5-state Potts model on the triangular lattice, with J₁, J₂, J₃ and J₄

The infinite triangular lattice consists of the integer points (x, y), with metric R² = x² + xy + y². Each site has one of 5 colours s, and H = Σ J δ(sᵢ, sⱼ), counting each pair once, with couplings labelled by symmetry class.

class | R² | example | pairs per site
1 | 1 | (0,0) to (1,0) | 3
2 | 3 | (0,0) to (1,1) | 3
3 | 4 | (0,0) to (2,0) | 3
4 | 7 | (0,0) to (2,1) | 6

Bound the ground-state energy per site, E₀, for (J₁, J₂, J₃, J₄) = (−12, 6, 7, −3), (−3, −1, 1, 1), (5, 1, 2, −1), (10, 2, 3, −1), (10, 7, 5, 2) and (10, 8, 7, −4).

With spatial averages P = ⟨δ(sᵢ, sⱼ)⟩, the energy per site is E = 3J₁P₁ + 3J₂P₂ + 3J₃P₃ + 6J₄P₄. An inequality that holds in every state of a small cluster can be averaged over all the cluster's symmetry images. That makes it a linear constraint on these moments in any configuration, periodic or not. Below, a, b, c, … are the values on a cluster's sites, in order, and brackets give the classes of their pairs. Each step adds a constraint that the last optimum violates, and minimizes E again. The steps were picked from a wider search, with the final certificate known.

For (−12, 6, 7, −3), E = −36P₁ + 18P₂ + 21P₃ − 18P₄. Term by term, E ≥ −54 at the moments (P₁, P₂, P₃, P₄) = (1, 0, 0, 1).
On the straight row a (0,0), b (1,0), c (2,0) [ab, bc in class 1; ac in 3], weights 1, −1, 1 give ⟨Σ N²⟩ = 3 − 4P₁ + 2P₃ ≥ 1, or L₁ = 1 − 2P₁ + P₃ ≥ 0. Here N is the total weight of the sites of one colour, and 5 integers with a given sum have the least Σ N² when as equal as possible. It was −1 at the last optimum; now linear programming gives E ≥ −36 at (1/2, 0, 0, 1).
On the triangle a (1,0), b (3,1), c (0,2) [ac in 2; ab, bc in 4], weights 1, −1, 1 give ⟨Σ N²⟩ = 3 + 2P₂ − 4P₄ ≥ 1, or L₂ = 1 + P₂ − 2P₄ ≥ 0. It was −1; now E ≥ −27 at (1/2, 0, 0, 1/2).
On a (2,−1), b (−1,0), c (0,0), d (1,1) [bc in 1; ac, ad, cd in 2; ab, bd in 4], weights 1, −1, 1, 1 give ⟨Σ N²⟩ = 4 − 2P₁ + 6P₂ − 4P₄ ≥ 1+1, or L₃ = 1 − P₁ + 3P₂ − 2P₄ ≥ 0. It was −1/2; now E ≥ −99/4 at (1/2, 1/4, 0, 5/8).
On (0,0), (0,1), (2,1) [ab in 1; bc in 3; ac in 4], weights −1, 1, 1 give ⟨Σ N²⟩ = 3 − 2P₁ + 2P₃ − 2P₄ ≥ 1, or L₄ = 1 − P₁ + P₃ − P₄ ≥ 0. It was −1/8; now E ≥ −24 at (1/2, 1/6, 0, 1/2).
On a (0,0), b (1,0), c (2,0), d (0,2) [ab, bc in 1; bd in 2; ac, ad, cd in 3], weights 1, −1, 1, 1 give ⟨Σ N²⟩ = 4 − 4P₁ − 2P₂ + 6P₃ ≥ 1+1, or L₅ = 1 − 2P₁ − P₂ + 3P₃ ≥ 0. It was −1/6; now E ≥ −71/3 at (5/9, 2/9, 1/9, 5/9).
On a (0,−1), b (0,0), c (1,0), d (2,0), e (−1,1) [ab, bc, be, cd in 1; ac, ae, ce in 2; bd in 3; ad, de in 4], weights 1, −1, 1, −1, 1 give ⟨Σ N²⟩ = 5 − 8P₁ + 6P₂ + 2P₃ − 4P₄ ≥ 1, or L₆ = 2 − 4P₁ + 3P₂ + P₃ − 2P₄ ≥ 0. It was −5/9; now E ≥ −81/4 at (3/8, 1/4, 0, 5/8).
On a (0,0), b (2,0), c (2,1), d (0,2) [bc in 1; cd in 2; ab, ad, bd in 3; ac in 4], weights 1, 1, −1, 1 give ⟨Σ N²⟩ = 4 − 2P₁ − 2P₂ + 6P₃ − 2P₄ ≥ 1+1, or L₇ = 1 − P₁ − P₂ + 3P₃ − P₄ ≥ 0. It was −1/4; now E ≥ −39/2 at (5/8, 1/2, 1/4, 5/8).
The certificate is E + 39/2 = (3/2)L₅ + (15/2)L₆ + 3L₇, in which no term is negative. From above, a search of periodic cells suggests colour 1 at (0,0), (1,2), (0,3), (1,3); colour 2 at (3,0), (2,1), (3,1), (0,2); otherwise colour 3, with periods (2,2), (−2,4) (12-site 2√3×2√3 cell). Per cell 15 of 36, 6 of 36, 0 of 36 and 30 of 72 pairs are alike, and the moments are (5/12, 1/6, 0, 5/12), so E₀ = −39/2.
Relative to the ordering energy (a uniformly random configuration’s energy minus this one’s), −3 + 39/2 = 33/2, the gap went 209%, 100%, 45%, 32%, 27%, 25%, 4.5%, 0, and dropping one constraint reopens it to 1.8% (L₅), 25% (L₆) or 4.5% (L₇). The simpler choice of colour 1 everywhere has moments (1, 1, 1, 1), so the certificate's nonzero terms are L₅ = 1 and L₇ = 1, and it lies (3/2)·1 + 3·1 = 9/2 above the lower bound.

For (−3, −1, 1, 1), E = −9P₁ − 3P₂ + 3P₃ + 6P₄. With L₁ to L₇, E ≥ −9 at (1, 1, 1, 0).
On (0,0), (1,0), (2,1) [ab in 1; bc in 2; ac in 4], weights 1, −1, 1 give ⟨Σ N²⟩ = 3 − 2P₁ − 2P₂ + 2P₄ ≥ 1, or L₈ = 1 − P₁ − P₂ + P₄ ≥ 0. It was −1; now E ≥ −6 at (4/5, 1/5, 3/5, 0).
On a (1,−2), b (−2,0), c (0,0), d (0,1) [cd in 1; ac in 2; bc in 3; ab, ad, bd in 4], weights 1, 1, −1, 1 give ⟨Σ N²⟩ = 4 − 2P₁ − 2P₂ − 2P₃ + 6P₄ ≥ 1+1, or L₉ = 1 − P₁ − P₂ − P₃ + 3P₄ ≥ 0. It was −3/5; now E ≥ −45/8 at (5/8, 1/2, 1/4, 1/8).
On a (0,0), b (1,0), c (2,0), d (0,1), e (0,2) [ab, ad, bc, bd, de in 1; be, cd in 2; ac, ae, ce in 3], weights 1, −1, 1, −1, 1 give ⟨Σ N²⟩ = 5 − 6P₁ − 4P₂ + 6P₃ ≥ 1, or L₁₀ = 2 − 3P₁ − 2P₂ + 3P₃ ≥ 0. It was −1/8; now E ≥ −28/5 at (3/5, 2/5, 1/5, 1/15).
On a (2,−1), b (0,0), c (1,0), d (1,1), e (2,1), f (0,2) [ac, bc, cd, de, df in 1; ab, ad, bd, ce, cf, ef in 2; ae, bf in 3; af, be in 4], weights 1, 1, −1, −1, 1, 1 give ⟨Σ N²⟩ = 6 − 6P₁ − 4P₂ + 4P₃ + 4P₄ ≥ 1+1, or L₁₁ = 2 − 3P₁ − 2P₂ + 2P₃ + 2P₄ ≥ 0. It was −1/15; now E ≥ −39/7 at (4/7, 2/7, 1/7, 0).
The certificate is E + 39/7 = (18/7)L₁ + (3/7)L₅ + (12/7)L₉ + (3/7)L₁₁. Take colour 1 at (0,−1), (1,−1), (−1,0), (0,0), (1,0), (−1,1), (0,1); colour 2 at (1,1), (2,1), (0,2), (1,2), (2,2), (0,3), (1,3); colour 3 at (4,0), (5,0), (3,1), (4,1), (5,1), (3,2), (4,2); otherwise colour 4, with periods (6,−2), (2,4) (28-site 2√7×2√7 cell). Per cell 48 of 84, 24 of 84, 12 of 84 and 0 of 168 pairs are alike, which matches the optimum, so E₀ = −39/7.
Relative to the ordering energy, −3/5 + 39/7 = 174/35, the gap went 69%, 8.6%, 1.1%, 0.57%, 0, and dropping one constraint reopens it to 8.6% (L₁), 8.6% (L₉) or 0.57% (L₁₁). Dropping just L₅ costs nothing. For general couplings the multipliers are (15J₂ − 12J₁ − 3J₃)/7 on L₁, (12J₁ + 27J₂ + 24J₃ + 42J₄)/7 on L₅, (6J₁ + 24J₂ + 12J₃ + 42J₄)/7 on L₉ and (−9J₁ − 36J₂ − 18J₃ − 42J₄)/7 on L₁₁. Varying J₄ alone, the proof holds for 13/14 ≤ J₄ ≤ 15/14.

For (5, 1, 2, −1), E = 15P₁ + 3P₂ + 6P₃ − 6P₄. With L₁ to L₁₁, E ≥ −3 at (0, 0, 0, 1/2).
On a (0,0), b (1,0), c (2,0), d (0,1), e (1,1), f (0,2) [ab, ad, bc, bd, be, ce, de, df, ef in 1; ae, bf, cd in 2; ac, af, cf in 3], unit weights give ⟨Σ N²⟩ = 6 + 18P₁ + 6P₂ + 6P₃ ≥ 4+1+1+1+1, or L₁₂ = −1 + 9P₁ + 3P₂ + 3P₃ ≥ 0. It was −1, but (0, 1/3, 0, 2/3) still reaches −3.
On (0,0), (2,1), (1,2) [bc in 1; ab, ac in 4], weights −1, 1, 1 give ⟨Σ N²⟩ = 3 + 2P₁ − 4P₄ ≥ 1, or L₁₃ = 1 + P₁ − 2P₄ ≥ 0. It was −1/3; now E ≥ −2 at (0, 1/3, 0, 1/2).
On a (−1,−1), b (0,0), c (1,0), d (0,1) [bc, bd, cd in 1; ab in 2; ac, ad in 4], weights −1, 1, 1, 1 give ⟨Σ N²⟩ = 4 + 6P₁ − 2P₂ − 4P₄ ≥ 1+1, or L₁₄ = 1 + 3P₁ − P₂ − 2P₄ ≥ 0. It was −1/3; now E ≥ −9/5 at (1/15, 2/15, 0, 8/15).
On the centred hexagon a (1,0), b (2,0), c (0,1), d (1,1), e (2,1), f (0,2), g (1,2) [ab, ac, ad, bd, be, cd, cf, de, df, dg, eg, fg in 1; ae, af, bc, bg, cg, ef in 2; ag, bf, ce in 3], unit weights give ⟨Σ N²⟩ = 7 + 24P₁ + 12P₂ + 6P₃ ≥ 4+4+1+1+1, or L₁₅ = −2 + 12P₁ + 6P₂ + 3P₃ ≥ 0. It was −2/5; now E ≥ −3/2 at (1/12, 1/6, 0, 13/24).
The certificate is E + 3/2 = (3/2)L₁₃ + (3/2)L₁₄ + (3/4)L₁₅ + (15/4)P₃. Take colour 1 where 6x − y ≡ 0, 4, 9, 13 mod 24; colour 2 for 8, 12, 17, 21; colour 3 for 1, 5, 16, 20; colour 4 for 3, 7, 14, 18, 22, 23; otherwise colour 5 (24-site cell). Per cell 4 of 72, 18 of 72, 0 of 72 and 66 of 144 pairs are alike, and the moments are (1/18, 1/4, 0, 11/24), so −3/2 ≤ E₀ ≤ −7/6. The gap, (3/2)·(5/36) + (3/4)·(1/6) = 1/3, comes from L₁₃ = 5/36 and L₁₅ = 1/6. The search did not close it.
Relative to the ordering energy, 18/5 + 7/6 = 143/30, the gap went 38%, 38%, 17%, 13%, 7.0%, and dropping one constraint widens it to 8.5% (L₁₃), 17% (L₁₄) or 13% (L₁₅). The simpler choice of colour 1 where 2x − y ≡ 0 mod 7; colour 2 for 3; colour 3 for 1; colour 4 for 5, 6; otherwise colour 5 (7-site √7×√7 cell) has moments (2/21, 2/21, 2/21, 23/42), so the certificate's nonzero terms are L₁₄ = 2/21 and P₃ = 2/21, and it lies (3/2)·(2/21) + (15/4)·(2/21) = 1/2 above the lower bound.

For (10, 2, 3, −1), E = 30P₁ + 6P₂ + 9P₃ − 6P₄. With L₁ to L₁₅, E ≥ 0 at (0, 1/3, 0, 1/3).
The certificate is E = 3L₁₄ + (3/2)L₁₅ + 3P₁ + (9/2)P₃. Take colour 1 where x − y ≡ 0 mod 5; colour 2 for 1; colour 3 for 4; colour 4 for 2; otherwise colour 5 (5-site cell). Per cell 0 of 15, 5 of 15, 0 of 15 and 10 of 30 pairs are alike, which matches the optimum, so E₀ = 0.
Relative to the ordering energy, 39/5, dropping one constraint reopens the gap to 13% (L₁₄) or 5.1% (L₁₅). As P₂ = 1/3 + (1/6)L₁₅ − 2P₁ − (1/2)P₃, any configuration within ε of E₀ has 1/3 − (2/3)ε ≤ P₂ ≤ 1/3 + (1/9)ε.

For (10, 7, 5, 2), E = 30P₁ + 21P₂ + 15P₃ + 12P₄. With L₁ to L₁₅, E ≥ 5 at (1/6, 0, 0, 0).
On a (2,−1), b (0,0), c (2,0), d (−1,1), e (0,2), f (1,2) [ac, bd, ef in 1; ab, cf, de in 2; bc, be, ce in 3; ad, ae, af, bf, cd, df in 4], unit weights give ⟨Σ N²⟩ = 6 + 6P₁ + 6P₂ + 6P₃ + 12P₄ ≥ 4+1+1+1+1, or L₁₆ = −1 + 3P₁ + 3P₂ + 3P₃ + 6P₄ ≥ 0. It was −1/2; now E ≥ 6 at (1/6, 0, 0, 1/12).
On a (2,−1), b (0,0), c (2,0), d (0,1), e (2,1), f (0,2) [ac, bd, ce, df in 1; ab, cd, ef in 2; ad, ae, bc, bf, cf, de in 3; af, be in 4], unit weights give ⟨Σ N²⟩ = 6 + 8P₁ + 6P₂ + 12P₃ + 4P₄ ≥ 4+1+1+1+1, or L₁₇ = −1 + 4P₁ + 3P₂ + 6P₃ + 2P₄ ≥ 0. It was −1/6; now E ≥ 104/17 at (8/51, 0, 2/51, 7/102).
On a (2,−1), b (0,0), c (1,0), d (2,0), e (0,1), f (2,1), g (0,2), k (1,2) [ac, ad, bc, be, cd, ce, df, eg, fk, gk in 1; ab, cf, cg, de, dk, ek, fg in 2; ae, af, bd, bg, ck, dg, ef in 3; ag, ak, bf, bk in 4], unit weights give ⟨Σ N²⟩ = 8 + 20P₁ + 14P₂ + 14P₃ + 8P₄ ≥ 4+4+4+1+1, or L₁₈ = −3 + 10P₁ + 7P₂ + 7P₃ + 4P₄ ≥ 0. It was −15/17; now E ≥ 65/9 at (5/54, 0, 8/27, 0).
On a (2,−1), b (0,0), c (1,0), d (2,0), e (−1,1), f (0,1), g (1,1), k (0,2), l (1,2) [ac, ad, bc, be, bf, cd, cf, cg, dg, ef, fg, fk, gk, gl, kl in 1; ab, ag, bg, ce, ck, df, dl, ek, fl in 2; af, bd, bk, cl, dk, eg in 3; ae, ak, al, bl, de, el in 4], unit weights give ⟨Σ N²⟩ = 9 + 30P₁ + 18P₂ + 12P₃ + 12P₄ ≥ 4+4+4+4+1, or L₁₉ = −4 + 15P₁ + 9P₂ + 6P₃ + 6P₄ ≥ 0. It was −5/6; now E ≥ 25/3 at (5/36, 0, 1/9, 5/24).
The certificate is E − 25/3 = L₁₈ + (4/3)L₁₉ + 2P₂. Take colour 1 where 9x − y ≡ 0, 3, 6, 9, 23, 26 mod 30; colour 2 for 1, 15, 18, 21, 24, 27; colour 3 for 2, 5, 8, 11, 14, 29; colour 4 for 12, 16, 19, 22, 25, 28; otherwise colour 5 (30-site cell). Per cell 15 of 90, 0 of 90, 10 of 90 and 25 of 180 pairs are alike, and the moments are (1/6, 0, 1/9, 5/36), so E₀ = 25/3.
Relative to the ordering energy, 78/5 − 25/3 = 109/15, the gap went 46%, 32%, 30%, 15%, 0, and dropping one constraint reopens it to 4.6% (L₁₈) or 15% (L₁₉). The simpler choice of colour 1 at (0,0); colour 2 at (0,2), (2,2); colour 3 at (2,0), (1,1); colour 4 at (1,0), (1,2); otherwise colour 5, with periods (3,0), (0,3) (9-site 3×3 cell) has moments (4/27, 0, 4/27, 4/27), so the certificate's nonzero term is L₁₈ = 1/9, and it lies 1/9 above the lower bound.

For (10, 8, 7, −4), E = 30P₁ + 24P₂ + 21P₃ − 24P₄. With L₁ to L₁₉, E ≥ −22/3 at (1/9, 1/9, 0, 5/9).
On a (−1,0), b (1,0), c (2,0), d (0,3) [bc in 1; ab in 3; bd, cd in 4; ac in a further class 5, with R² = 9; ad in a further class 7, with R² = 13], weights 1, 1, 1, −1 give ⟨Σ N²⟩ = 4 + 2P₁ + 2P₃ − 4P₄ + 2P₅ − 2P₇ ≥ 1+1, or 1 + P₁ + P₃ − 2P₄ + P₅ − P₇ ≥ 0. On a (3,−1), b (−1,0), c (0,0), d (2,1) [bc in 1; ad in 2; ac, cd in 4; ab, bd in 7], weights 1, 1, −1, 1 give ⟨Σ N²⟩ = 4 − 2P₁ + 2P₂ − 4P₄ + 4P₇ ≥ 1+1, or 1 − P₁ + P₂ − 2P₄ + 2P₇ ≥ 0. On a (0,−1), b (−1,0), c (0,0), d (2,0), e (1,1), f (0,2) [ab, ac, bc, de, ef in 1; ce in 2; cd, cf, df in 3; ad, ae, be, bf in 4; af, bd in 5], weights −1, −1, 1, 1, 1, 1 give ⟨Σ N²⟩ = 6 + 2P₁ + 2P₂ + 6P₃ − 8P₄ − 4P₅ ≥ 1+1, or 2 + P₁ + P₂ + 3P₃ − 4P₄ − 2P₅ ≥ 0. Adding these three with weights 2, 1 and 1 cancels P₅ and P₇ and leaves L₂₀ = 5 + 2P₁ + 2P₂ + 5P₃ − 10P₄ ≥ 0. It was −1/9; now E ≥ −29/4 at (1/8, 1/12, 0, 13/24).
The certificate is E + 29/4 = (33/4)L₂ + (19/8)L₁₅ + (3/4)L₂₀ + (81/8)P₃. Take colour 1 where 2x − y ≡ 0 mod 7; colour 2 for 3; colour 3 for 1; colour 4 for 5, 6; otherwise colour 5 (7-site √7×√7 cell). Per cell 2 of 21, 2 of 21, 2 of 21 and 23 of 42 pairs are alike, and the moments are (2/21, 2/21, 2/21, 23/42), so −29/4 ≤ E₀ ≤ −6. The gap, (3/4)·(8/21) + (81/8)·(2/21) = 5/4, comes from L₂₀ = 8/21 and P₃ = 2/21. The search did not close it.
Relative to the ordering energy, 51/5 + 6 = 81/5, the gap went 8.2%, 7.7%, and dropping one constraint widens it to 8.2% (L₂), 16% (L₁₅) or 8.2% (L₂₀). The simpler choice of colour 1 where x − y ≡ 0 mod 5; colour 2 for 1; colour 3 for 4; colour 4 for 2; otherwise colour 5 (5-site cell) has moments (0, 1/3, 0, 1/3), so the certificate's nonzero terms are L₂ = 2/3 and L₂₀ = 7/3, and it lies (33/4)·(2/3) + (3/4)·(7/3) = 29/4 above the lower bound.

The searches whose results were kept took 2 s.